Testing six moments of two boson modes

The a are boson annihilation operators. Does any state have these means?
  (a) ⟨a₁†a₁⟩ = 0, ⟨a₂†a₂⟩ = 1, ⟨a₂†²a₁²⟩ = 0.2, ⟨a₁†a₁a₂²⟩ = 0.2, ⟨a₂†a₁²a₂⟩ = 0, ⟨a₁†a₂†a₁a₂⟩ = 0.2
  (b) ⟨a₁†a₁⟩ = 1.3, ⟨a₂†a₂⟩ = 0.32, ⟨a₂†²a₁²⟩ = 1.14, ⟨a₁†a₁a₂²⟩ = 0.3, ⟨a₂†a₁²a₂⟩ = −0.6, ⟨a₁†a₂†a₁a₂⟩ = 0.9
  (c) ⟨a₁†a₁⟩ = 0.22, ⟨a₂†a₂⟩ = 1.44, ⟨a₂†²a₁²⟩ = −0.48, ⟨a₁†a₁a₂²⟩ = 0.1, ⟨a₂†a₁²a₂⟩ = 0.2, ⟨a₁†a₂†a₁a₂⟩ = 0.1
  (d) ⟨a₁†a₁⟩ = 0.5, ⟨a₂†a₂⟩ = 0, ⟨a₂†²a₁²⟩ = −0.2, ⟨a₁†a₁a₂²⟩ = −0.1, ⟨a₂†a₁²a₂⟩ = −0.3, ⟨a₁†a₂†a₁a₂⟩ = 0.3

(a) For A = x₁·a₁†a₂ + x₂·a₂†a₁ + x₃·a₁a₂ with real x, every state has ⟨A†A⟩ = xᵀMx ≥ 0. Here Mᵢⱼ is the real part of ⟨Oᵢ†Oⱼ⟩, for the operators O in A. The given means are real, so the adjoint of each operator has the same mean:
  M₁₁ = ⟨a₂†a₂⟩ + ⟨a₁†a₂†a₁a₂⟩; M₁₂ = ⟨a₂†²a₁²⟩; M₁₃ = ⟨a₂†a₁²a₂⟩
  M₂₂ = ⟨a₁†a₁⟩ + ⟨a₁†a₂†a₁a₂⟩; M₂₃ = ⟨a₁†a₁a₂²⟩
  M₃₃ = ⟨a₁†a₂†a₁a₂⟩
With the given numbers, M = [[1.2, 0.2, 0], [0.2, 0.2, 0.2], [0, 0.2, 0.2]]. No principal 2 × 2 minor is negative. Completing squares,
  5xᵀMx = (x₂ + x₃)² + (1/6)(6x₁ + x₂)² − (1/6)x₂².

The squared forms are independent, so a negative coefficient makes xᵀMx negative for some x, and no state has these means. For example, A = 3a₁a₂ − 4a₂†a₁ + a₁†a₂ demands 16⟨a₁†a₁⟩ + ⟨a₂†a₂⟩ + 6⟨a₂†a₁²a₂⟩ − 8⟨a₂†²a₁²⟩ − 24⟨a₁†a₁a₂²⟩ + 26⟨a₁†a₂†a₁a₂⟩ ≥ 0, but 1 − 8·0.2 − 24·0.2 + 26·0.2 = −0.2.

(b) With the given numbers, M = [[1.22, 1.14, −0.6], [1.14, 2.2, 0.3], [−0.6, 0.3, 0.9]]. Completing squares,
  50xᵀMx = 5(−2x₁ + x₂ + 3x₃)² + (1/41)(41x₁ + 67x₂)² − (184/41)x₂².

No state has these means: A = 3a₁a₂ − 2a₂†a₁ + 3a₁†a₂ demands 4⟨a₁†a₁⟩ + 9⟨a₂†a₂⟩ + 18⟨a₂†a₁²a₂⟩ − 12⟨a₂†²a₁²⟩ − 12⟨a₁†a₁a₂²⟩ + 22⟨a₁†a₂†a₁a₂⟩ ≥ 0, but 4·1.3 + 9·0.32 + 18·(−0.6) − 12·1.14 − 12·0.3 + 22·0.9 = −0.2.

(c) With the given numbers, M = [[1.54, −0.48, 0.2], [−0.48, 0.32, 0.1], [0.2, 0.1, 0.1]]. Completing squares,
  50xᵀMx = 5(2x₁ + x₂ + x₃)² + (1/11)(−34x₁ + 11x₂)² − (529/11)x₁².

No state has these means: A = −2a₁a₂ + 2a₂†a₁ + a₁†a₂ demands 4⟨a₁†a₁⟩ + ⟨a₂†a₂⟩ − 4⟨a₂†a₁²a₂⟩ + 4⟨a₂†²a₁²⟩ − 8⟨a₁†a₁a₂²⟩ + 9⟨a₁†a₂†a₁a₂⟩ ≥ 0, but 4·0.22 + 1.44 − 4·0.2 + 4·(−0.48) − 8·0.1 + 9·0.1 = −0.3.

(d) With the given numbers, M = [[0.3, −0.2, −0.3], [−0.2, 0.8, −0.1], [−0.3, −0.1, 0.3]]. Completing squares,
  10xᵀMx = (1/3)(3x₁ − 2x₂ − 3x₃)² + (1/60)(20x₂ − 9x₃)² − (27/20)x₃².

No state has these means: A = 2a₁a₂ + a₂†a₁ + 2a₁†a₂ demands ⟨a₁†a₁⟩ + 4⟨a₂†a₂⟩ + 8⟨a₂†a₁²a₂⟩ + 4⟨a₂†²a₁²⟩ + 4⟨a₁†a₁a₂²⟩ + 9⟨a₁†a₂†a₁a₂⟩ ≥ 0, but 0.5 + 8·(−0.3) + 4·(−0.2) + 4·(−0.1) + 9·0.3 = −0.4.